Temple and Schur bounds for Mn₃Cr as a butterfly

Site 1 is Cr³⁺ (s = 3/2); sites 2, 3, 4 are Mn²⁺ (s = 5/2). H = Σ J Sᵢ·Sⱼ over 5 bonds (model values, cm⁻¹):
J = 12 on 1–3
J = 10 on 1–4
J = 5 on 2–3
J = 4 on 1–2, 2–4
Bound E(S), the lowest energy of total spin S, and find the ground state's spin.

Bounds are rounded outwards (lower ones down, upper ones up), and the squared elements w and the terms of Schur's sum are rounded up. Errors and differences come from the printed numbers.

With S(…) summing spins, H is H₀ = 10 S₁·S(3,4) + 4 S(1,3,4)·S₂ plus V = 2 S₁·S₃ + S₂·S₃. If S(3,4) and S(1,3,4) have spins a and b, H₀ has Kambe's levels ε = −5 a(a+1) + 3 b(b+1) + 2 S(S+1) − 36.25. Piece by piece,
  S₃·S(1,2) ≥ −(5/2)×(4 + 1) = −12.5
  S₁·S₃ ≥ −(3/2)×(5/2 + 1) = −5.25
Pairs in several pieces get their full J: 2×1 = 2 on 1–3. So V ≥ −12.5 − 5.25 = −17.75.

By Weyl, a sector's nth level is at least its nth ε − 17.75; ρ is this bound for n = 2. Its first Kambe state has ⟨H⟩ = η ≥ E, where each bond of V adds J × projection factors × the dot product of the groups it joins. V's squared elements w to other states follow from 6j symbols, and only nonzero ones are listed. Temple gives E ≥ η − Σw/(ρ − η) if η < ρ. The Schur complement gives E ≥ L if L < ρ and Σ w/(ε − 17.75 − L) ≤ η − L.

S = 1, 12 multiplets: (a, b) = (5, 7/2) at ε = −135, (4, 5/2) at −106, (4, 7/2) at −85, (3, 3/2) at −81, …
  η = −135 + 2×(1/2)×(−9) + 1×(2/3)×(−45/4) = −151.5, and ρ = −123.75.
  To (4, 5/2) at −106: w < 1.0913
  To (4, 7/2) at −85: w = (7×2 − 5×1)²×11/336 < 2.6518
  Temple: E ≥ −151.5 − 3.7431/27.75 ≥ −151.6349.
  Schur: L = −151.5935 works, as 1.0913/27.8435 + 2.6518/48.8435 ≤ 0.039195 + 0.054292 = 0.093487 ≤ 0.0935.

S = 2, 17 multiplets: (a, b) = (5, 7/2) at ε = −127, (5, 9/2) at −100, (4, 5/2) at −98, (4, 7/2) at −77, …
  η = −127 + 2×(1/2)×(−9) + 1×(2/3)×(−37/4) = −853/6, between −142.1666667 and −142.1666666, and ρ = −117.75.
  To (5, 9/2) at −100: w < 0.555556
  To (4, 5/2) at −98: w < 2.94643
  To (4, 7/2) at −77: w = (63×2 − 37×1)²×11/27216 < 3.20147
  To (4, 9/2) at −50: w < 0.00257202
  Temple: E ≥ −142.1666667 − 6.70602802/24.4166666 ≥ −142.4414.
  Schur: L = −142.3672 works, as 0.555556/24.6172 + 2.94643/26.6172 + 3.20147/47.6172 + 0.00257202/74.6172 ≤ 0.0225678 + 0.1106965 + 0.0672335 + 0.0000345 = 0.2005323 ≤ 0.2005333.

Diagonalization certifies −151.581551 ≤ E(1) ≤ −151.581550. Errors from that upper end, relative to η − E ≈ −151.5 + 151.58155 = 0.08155, with Schur and Ritz keeping the lowest Kambe states exactly:
  Weyl: ≥ −152.75 (1433%)
  Temple: ≥ −151.6349 (65%)
  1 state: ≥ −151.5935 (15%), ≤ −151.5 (100%)
  2 states: ≥ −151.5893 (9.5%), ≤ −151.5335 (59%)
  3 states: ≥ −151.581583 (0.040%), ≤ −151.58131 (0.29%)
  5 states: ≥ −151.581560 (0.012%), ≤ −151.581489 (0.075%)
Second-order perturbation theory, −151.5 − 1.0913/29 − 2.6518/50 ≈ −151.5907, is too low by 11% of η − E.

For other spins Weyl gives E(3) ≥ −132.75 from (5, 7/2), E(0) ≥ −127.75 from (4, 5/2), E(4) ≥ −116.75 from (5, 7/2), and no less for the rest. So S = 1 is lowest, by between −142.3672 + 151.58155 = 9.21435 and −142.1666666 + 151.581551 = 9.4148844 cm⁻¹.